An acceptor in a spherical valence band without spin–orbit coupling in an exchange field

The Luttinger parameters are γ₁ = 1 and γ₂ = γ₃ = −0.2. With spin-1 matrices J, in effective atomic units, H = 0.1p² + 0.6(p·J)² − 0.05J_z − 1/r. Enclose E, the lowest level with F_z = L_z + J_z = 1 and even parity, in the 3D continuum.

Bounds are rounded outwards (lower ones down, upper ones up). Gaps and percentages come from the printed numbers.

The bands' inverse masses are 1.4 and 0.2. At p = 0 the states J_z = 1, 0, −1 have energies −0.05, 0 and 0.05, so the lowest edge is E₀ = −0.05. The kinetic energy is ½p·Gp for a 9×9 matrix G, whose symmetric choice has eigenvalues −1, 0.8 (×5) and 2 (×3). The momenta commute, so 0.6iε_abc J_c can be added to G_ab for free, which makes them 0.2 (×6) and 2.6 (×3).

The kinetic energy is at least 0.1p², and the sector's lowest Coulomb level has n = 1, so E ≥ −1/(2·0.2·1²) − 0.05 ≥ −2.5500. From above, the trial function e^(−λr) with nℓ, m, spin = 1s, 0, 1 has ⟨H⟩ = 0.5λ² − λ − 0.05, and λ = 1 gives E ≤ −0.55.

To prove E ≥ ε, show that H − ε has no negative eigenvalue. For a share t of the kinetic energy, write H − ε = [t(p² + λ²)/2 − 1/r] + W. The bracket is diagonal in the Sturmians, which are Coulomb functions with the common exponent λ and ⟨1/r⟩ = 1. Its entries are tλn − 1, with n = radial nodes + ℓ + 1, so only the first few are negative. W is a sum of squares ‖Xψ‖². Projecting each Xψ on a few Sturmians can only lower it, and leaves a finite matrix (Bazley–Fox).

Take t = 0.19, λ = 3.5 and ε = −1.2138, so that W = ½p·(G − 0.19)p + diag(0.00005, 0.05005, 0.10005). Drop the last term, which is positive. Let c₁ to c₁₀ be ψ's coefficients on (nℓ, m, spin) = (1s, 0, 1), (2s, 0, 1), (3s, 0, 1), (3d, 2, −1), (3d, 1, 0), (3d, 0, 1), (4s, 0, 1), (4d, 2, −1), (4d, 1, 0), (4d, 0, 1). The bracket is nonnegative on all others, and on these it gives
  −0.335c₁² + 0.33c₂² + 0.995c₃² + 0.995c₄² + 0.995c₅² + 0.995c₆² + 1.66c₇² + 1.66c₈² + 1.66c₉² + 1.66c₁₀².
Projected on n ≤ 3, the term in p·(G − t)p adds
  1.276(c₁ + (√2/3)c₂ − (√3/3)c₃ − (80/81)c₄ + (40√2/81)c₅ − (40√6/243)c₆ − (1/3)c₇ − (40√6/243)c₈ + (40√3/243)c₉ − 0.1646c₁₀)²
  + 1.418(c₂ − (√2/2)c₇ − (40√3/81)c₈ + (20√6/81)c₉ − (20√2/81)c₁₀)²
  + 1.297(c₄ + 0.6787c₅ − 1.185c₆ + (√6/6)c₈ + 0.2771c₉ − 0.4839c₁₀)²
  + 0.06156(c₅ − (40√3/81)c₆ + (√6/6)c₉ − (20√2/81)c₁₀)²
  + 0.04693(c₆ + (√6/6)c₁₀)²
  + 1.080(c₈ + 0.6787c₉ − 1.185c₁₀)²
  + 0.05130(c₉ − (40√3/81)c₁₀)²
  + 0.03910(c₁₀)².
The sum has the diagonal 0.941, 2.03, 1.42, 3.54, 2.28, 3.12, 2.51, 4.20, 2.94, 3.78. Eliminating c₁₀ down to c₁ gives the pivots 3.78, 2.38, 3.86, 2.04, 2.87, 1.56, 2.86, 1.13, 0.926, 0.021. With no negative pivots, E ≥ −1.2138.

Now every square is projected on n ≤ N + 1 and ℓ ≤ max ℓ + 1. The upper bound is Rayleigh–Ritz's on n ≤ N, with its own λ, and both are checked in interval arithmetic.
N | max ℓ | functions | λ | t | lower | upper | gap/binding | seconds, given λ
1 | 0 | 1 | 3.5 | 0.186 | −1.20 | −0.55 | 0.66 | 0.06
2 | 1 | 2 | 3 | 0.198 | −1.16 | −0.55 | 0.62 | 0.06
3 | 2 | 6 | 3 | 0.198 | −1.069 | −0.999 | 0.071 | 0.05
5 | 4 | 17 | 3 | 0.198 | −1.049 | −1.0291 | 0.020 | 0.05
7 | 5 | 31 | 3 | 0.198 | −1.0425 | −1.0357 | 0.0069 | 0.06
10 | 6 | 64 | 3 | 0.198 | −1.0397 | −1.03704 | 0.0027 | 0.08
14 | 7 | 104 | 3 | 0.198 | −1.03842 | −1.03746 | 9.7e-4 | 0.1
20 | 8 | 200 | 3 | 0.198 | −1.03790 | −1.037553 | 3.5e-4 | 0.2
28 | 10 | 358 | 3 | 0.198 | −1.03770 | −1.037570 | 1.3e-4 | 0.5
40 | 13 | 634 | 3 | 0.198 | −1.037620 | −1.037573 | 4.8e-5 | 1
The binding energy obeys 0.987573 ≤ E₀ − E ≤ 0.987620, and relative gaps use its lower end. The earlier lower bounds fall short of the best upper one by 153% (heaviest mass) and 18% (the worked projection).

Keeping only the lowest angular momenta, at N = 20 and the same λ, with t searched afresh:
max ℓ | its weight in ψ at N = 40 (uncertified) | lower | upper
0 | 0.6777 | −1.135 | −0.54
2 | 0.3222 | −1.03790 | −1.037553
4 | 3.4e-9 | −1.03790 | −1.037553
6 | <1e-12 | −1.03790 | −1.037553

The best Ritz function's moments (uncertified), with the first trial's in brackets, are ⟨1/r⟩ ≈ 2.02 (1.00), ⟨r⟩ ≈ 0.803 (1.50), ⟨p²⟩ ≈ 7.74 (1.00), ⟨J_z⟩ ≈ 0.520 (1.00) and ⟨J_z²⟩ ≈ 0.902 (1.00).

Other levels, bounded the same way:
sector | level | lower | upper | level − E ≥ | ≤
F_z = 0, even | 1 | −1.01252 | −1.01238 | 0.02505 | 0.02524
F_z = 1, odd | 1 | −0.34529 | −0.34527 | 0.69228 | 0.69235
F_z = 0, odd | 1 | −0.62587 | −0.62585 | 0.41170 | 0.41177

Varying the coefficient of −J_z:
coefficient of −J_z | E₀ | binding at least | at most
0 | 0 | 1.01225 | 1.01239
0.025 | −0.025 | 0.99973 | 0.99987
0.05 | −0.05 | 0.98757 | 0.98762
0.1 | −0.1 | 0.96425 | 0.96439
0.2 | −0.2 | 0.92154 | 0.92168